Exact dimer ground states of a spin-1 chain with two dimers per cell

Each cell n ∈ ℤ has spins aₙ, bₙ, cₙ and dₙ of length 1 (ħ = 1), in that order. With Tₙ = aₙ + bₙ and Uₙ = cₙ + dₙ,

H = D + λV, D = Σₙ [0.5 Tₙ² + 0.5 Uₙ²], V = Σₙ [bₙ·Tₙ₊₁ + bₙ·Uₙ].

Singlets on these dimers have energy 0. Bracket the range −λ₋ ≤ λ ≤ λ₊ in which no state is lower.

Bounds are rounded outwards (lower ones down, upper ones up).

If C is a spin, or a sum of spins, outside a dimer of total spin T, and has length at most ℓ, then −r T²/2 ≤ C·T ≤ ℓ T²/2, with r = 1 for ℓ = ½ and ℓ + 1 otherwise, the triplet being the worst case. H ≥ 0 as long as each dimer's term in D pays for its terms in λV.

For λ > 0, the terms of V, grouped by dimer, obey bₙ₋₁·Tₙ ≥ −2 Tₙ²/2 and bₙ·Uₙ ≥ −2 Uₙ²/2, so λ₊ ≥ 1/2. H is also the sum of the translates of

0.125 T₁² + 0.375 T₂² + 0.5 U₁² + λ[b₁·T₂ + b₁·U₁],

which on a₁…b₂ first turns negative at |λ| = 0.8333 for total spin 0, 0.5501 for 1, 0.6897 for 2 and 0.8888 for 3 (and no sooner for any other), so λ₊ ≥ 0.55.

Any state with ⟨λV⟩ < 0 wins once |λ| > ⟨D⟩/|⟨V⟩|. Trial states that gained little or nothing are left out. As a product state that repeats every cell, couple b₁ with a₂ to a singlet, so that ⟨b₁·a₂⟩ = −2; likewise c₁ with d₁. Per cell this has ⟨D⟩ = 2 and ⟨V⟩ = −2, so λ₊ ≤ 1. The best state of a finite run, with singlets elsewhere, gives λ₊ ≤ 0.8239 on a₁…d₂ (total spin 1). Matrix-product states of bond dimension χ give λ₊ ≤ 0.72592/0.97181 ≤ 0.747 (χ = 8), 0.70396/0.98326 ≤ 0.716 (χ = 16) and 0.7280/1.0316 ≤ 0.7057 (χ = 32). Optimally weighted clusters of up to 8 spins add nothing visible to 0.55. So 0.55 ≤ λ₊ ≤ 0.7057. The upper bound comes from the state with χ = 32, by a separate certificate that is not printed.

For λ < 0, the terms of −V, grouped by dimer, obey −bₙ₋₁·Tₙ ≥ −Tₙ²/2 and −bₙ·Uₙ ≥ −Uₙ²/2, so λ₋ ≥ 1.

As a product state that repeats every cell, point a₁, b₁, c₁, d₁ up. Per cell this has ⟨D⟩ = 6 and ⟨V⟩ = 4, so λ₋ ≤ 3/2. Finite runs give λ₋ ≤ 1.3861 on a₁…d₁ (total spin 1), 1.2701 on a₁…b₂ (2) and 1.1798 on a₁…d₂ (1). Matrix-product states give λ₋ ≤ 2.3747/2.0731 ≤ 1.1455 (χ = 4), 1.8882/1.7156 ≤ 1.1007 (χ = 8), 1.6185/1.4910 ≤ 1.0856 (χ = 16) and 1.6504/1.5247 ≤ 1.0825 (χ = 32). Optimally weighted clusters of up to 8 spins add nothing visible to 1. So 1 ≤ λ₋ ≤ 1.0825. The upper bound comes from the state with χ = 32, by a separate certificate that is not printed.